Free energy of the Ising antiferromagnet in a field on the square–octagon lattice

The infinite square–octagon lattice has sites A, B, C and D in each cell (x,y). The bonds are A–B, A–C, A–D(0,−1), B–C(−1,0), B–D, C–D and their translates, where a bare letter means cell 0. Each site has a spin + or −, and δᵢⱼ is 1 for equal spins and 0 otherwise, while uᵢ is 1 for + and 0 for −. The Boltzmann weight has a factor (1/2)^δᵢⱼ for each bond and (5/2)^uᵢ for each site. Up to a shift of the energy's zero, that is H = −ΣJσᵢσⱼ − hΣσᵢ with βJ = −0.347 and βh = 0.458. Z sums these weights on a box of N sites with free boundaries. Bound p = lim (ln Z)/N, which is −βf per site.

Bounds are rounded outwards (lower ones down, upper ones up). Gaps and percentages come from the printed numbers.

Give the states +, − independent probabilities (8/13, 5/13) on every site. By Gibbs–Bogoliubov, p is at least any state's entropy plus its mean log weight, here 0.6663 + 0.7899 ln(1/2) + (8/13) ln(5/2), so p ≥ 0.6826.

Order the sites by y, then x, then letter, and write the weight as a product of one factor W per site, which depends on that site and on a few earlier ones, its shield. Summing over the last site turns its W into a number R(shield), and so on backwards, so each site multiplies Z by between min R and max R. Moving a positive factor from some sites in one W to their translates in another leaves p unchanged, and can make R more even. Each site is numbered 0, and its shield 1, 2, … is the first k of its list, but always includes those before the semicolon, with which it interacts.
A: D(0,−1); C(−1,0), D(1,−1), D(−1,0), D(2,−1), D(3,−1), D(−2,0), D(4,−1), D(−3,0)
B: A, C(−1,0); D(1,−1), D(−1,0), D(2,−1), D(−2,0), D(3,−1), D(−3,0), D(4,−1)
C: A; B, D(1,−1), D(2,−1), D(−1,0), D(3,−1), D(−2,0), D(4,−1), D(−3,0)
D: C, B; D(−1,0), D(−2,0), D(1,−1), D(2,−1), D(−3,0), D(3,−1), D(−4,0)

With nothing moved, only the sites that interact with site 0 matter.
A: W = (1/2)^δ₀₁ · (5/2)^u₀, so R(+) = 5/4 + 1 = 9/4, R(−) = 5/2 + 1/2 = 3.
B: W = (1/2)^(δ₀₁ + δ₀₂) · (5/2)^u₀, so R(++) = 5/8 + 1 = 13/8, R(+−) = R(−+) = 5/4 + 1/2 = 7/4, R(−−) = 5/2 + 1/4 = 11/4.
C: W = (1/2)^δ₀₁ · (5/2)^u₀, so R(+) = 5/4 + 1 = 9/4, R(−) = 5/2 + 1/2 = 3.
D: W = (1/2)^(δ₀₁ + δ₀₂) · (5/2)^u₀, so R(++) = 5/8 + 1 = 13/8, R(+−) = R(−+) = 5/4 + 1/2 = 7/4, R(−−) = 5/2 + 1/4 = 11/4.
Hence 9/4 × 13/8 × 9/4 × 13/8 ≤ e^(4p) ≤ 3 × 11/4 × 3 × 11/4, and 0.648 ≤ p ≤ 1.056.

At k = 1, move factors from 1 of A to 0 of D; 1 of B to 0 of A; 2 of B to 0 of C; 1 of C to 0 of A; 2 of D to 0 of B and 1 of D to 0 of C.
A: W = (1/2)^δ₀₁ · (5/2)^u₀ · (6/5)^u₁ · (9/11)^u₀ · (6/7)^u₀, so R(+) = 81/77 + 6/5 = 867/385, R(−) = 135/77 + 1/2 = 347/154.
B: W = (1/2)^(δ₀₁ + δ₀₂) · (5/2)^u₀ · (11/9)^(u₁ + u₂) · (4/5)^u₀, so R(++) = 121/162 + 121/81 = 121/54, R(+−) = R(−+) = 11/9 + 11/18 = 11/6, R(−−) = 2 + 1/4 = 9/4.
C: W = (1/2)^δ₀₁ · (5/2)^u₀ · (9/11)^u₀ · (7/6)^u₁ · (4/5)^u₀, so R(+) = 21/22 + 7/6 = 70/33, R(−) = 18/11 + 1/2 = 47/22.
D: W = (1/2)^(δ₀₁ + δ₀₂) · (5/2)^u₀ · (5/6)^u₀ · (5/4)^(u₁ + u₂), so R(++) = 625/768 + 25/16 = 1825/768, R(+−) = R(−+) = 125/96 + 5/8 = 185/96, R(−−) = 25/12 + 1/4 = 7/3.
Hence 867/385 × 11/6 × 70/33 × 185/96 ≤ e^(4p) ≤ 347/154 × 9/4 × 47/22 × 1825/768, and 0.706 ≤ p ≤ 0.812.

At k = 2, move factors from 1,2 of B to 0,2 of A; 1,2 of D to 0,2 of C; 1 of A to 0 of D; 1 of B to 0 of A; 2 of B to 0 of C; 1 of C to 0 of A; 2 of D to 0 of B and 1 of D to 0 of C.
A: W = (1/2)^δ₀₁ · (5/2)^u₀ · (11/9)^(−2u₀ + δ₀₂) · (9/8)^u₁, so R(++) = 1.151 + 1.125 = 2.276, R(+−) = 0.941 + 1.375 = 2.316, R(−+) = 2.045 + 0.500 = 2.545, R(−−) = 1.674 + 0.611 = 2.285.
B: W = (1/2)^(δ₀₁ + δ₀₂) · (5/2)^u₀ · (9/11)^(−u₁ − u₂ + δ₁₂) · (19/24)^u₀, so R(++) = 0.605 + 1.222 = 1.827, R(+−) = R(−+) = 1.2095 + 0.6111 ≈ 1.821, R(−−) = 1.619 + 0.205 = 1.824.
C: W = (1/2)^δ₀₁ · (5/2)^u₀ · (11/9)^(−u₀ + u₁ + δ₀₂) · (19/24)^u₀, so R(++) = 1.2095 + 1.2222 ≈ 2.432, R(+−) = 0.9896 + 1.4938 ≈ 2.483, R(−+) = 1.979 + 0.500 = 2.479, R(−−) = 1.619 + 0.611 = 2.230.
D: W = (1/2)^(δ₀₁ + δ₀₂) · (5/2)^u₀ · (9/11)^δ₁₂ · (8/9)^u₀ · (24/19)^(u₁ + u₂), so R(++) = 0.7253 + 1.3055 ≈ 2.031, R(+−) = R(−+) = 1.4035 + 0.6316 ≈ 2.035, R(−−) = 1.818 + 0.205 = 2.023.
Hence, rounding outwards, 2.275 × 1.820 × 2.230 × 2.022 ≤ e^(4p) ≤ 2.546 × 1.827 × 2.484 × 2.036, and 0.731 ≤ p ≤ 0.790.

Next, arbitrary moved factors are optimized for each side separately, the lower one by a local search. The upper bound is then the Markov entropy decomposition, which replaces the entropy per site by that of a site given its shield. Gaps are relative to Δ = p − 0.6314, the gain over uniformly random states, which is 0.133 at the midpoint of the best bounds.
k | shield states | p ≥ | p ≤ | gap/Δ | time
1 | 12 | 0.730 | 0.809 | 59% | 0.1 s
2 | 16 | 0.756 | 0.770 | 11% | 0.2 s
3 | 32 | 0.7636 | 0.7650 | 1.1% | 0.1 s
4 | 64 | 0.76398 | 0.76468 | 0.53% | 0.2 s
5 | 128 | 0.764258 | 0.764343 | 0.064% | 0.2 s
6 | 256 | 0.764280 | 0.764319 | 0.029% | 0.3 s
7 | 512 | 0.7642977 | 0.7643036 | 0.0044% | 0.8 s
8 | 1,024 | 0.7642995 | 0.7643019 | 0.0018% | 3 s
9 | 2,048 | 0.76430039 | 0.76430081 | 0.00032% | 12 s

The Bethe approximation, 0.7619, lies 1.8% of Δ below the best lower bound. At k = 7, the upper bound is 1.056 with nothing moved, 0.8081 with one-site factors, 0.764467 with pairs, 0.7643041 with triples and 0.7643036 with four-site factors, as with all factors.

The local distribution that attains the k = 9 upper bound has, uncertified, ⟨δᵢⱼ⟩ = 0.358 and ⟨uᵢ⟩ = 0.591, against 0.527 and 0.615 in the product state. With the weight (5/2)^(uᵢ) changed to w^(uᵢ), the bounds on p are these.
w | product state ≥ | k = 7 ≥ | k = 7 ≤
4/3 | 0.322 | 0.412638 | 0.412652
5/3 | 0.444 | 0.532964 | 0.532975
2 | 0.549 | 0.6349449 | 0.6349533
5/2 | 0.682 | 0.7642977 | 0.7643036
3 | 0.795 | 0.8737425 | 0.8737466
4 | 0.983 | 1.0534149 | 1.0534169
6 | 1.262 | 1.32144261 | 1.32144310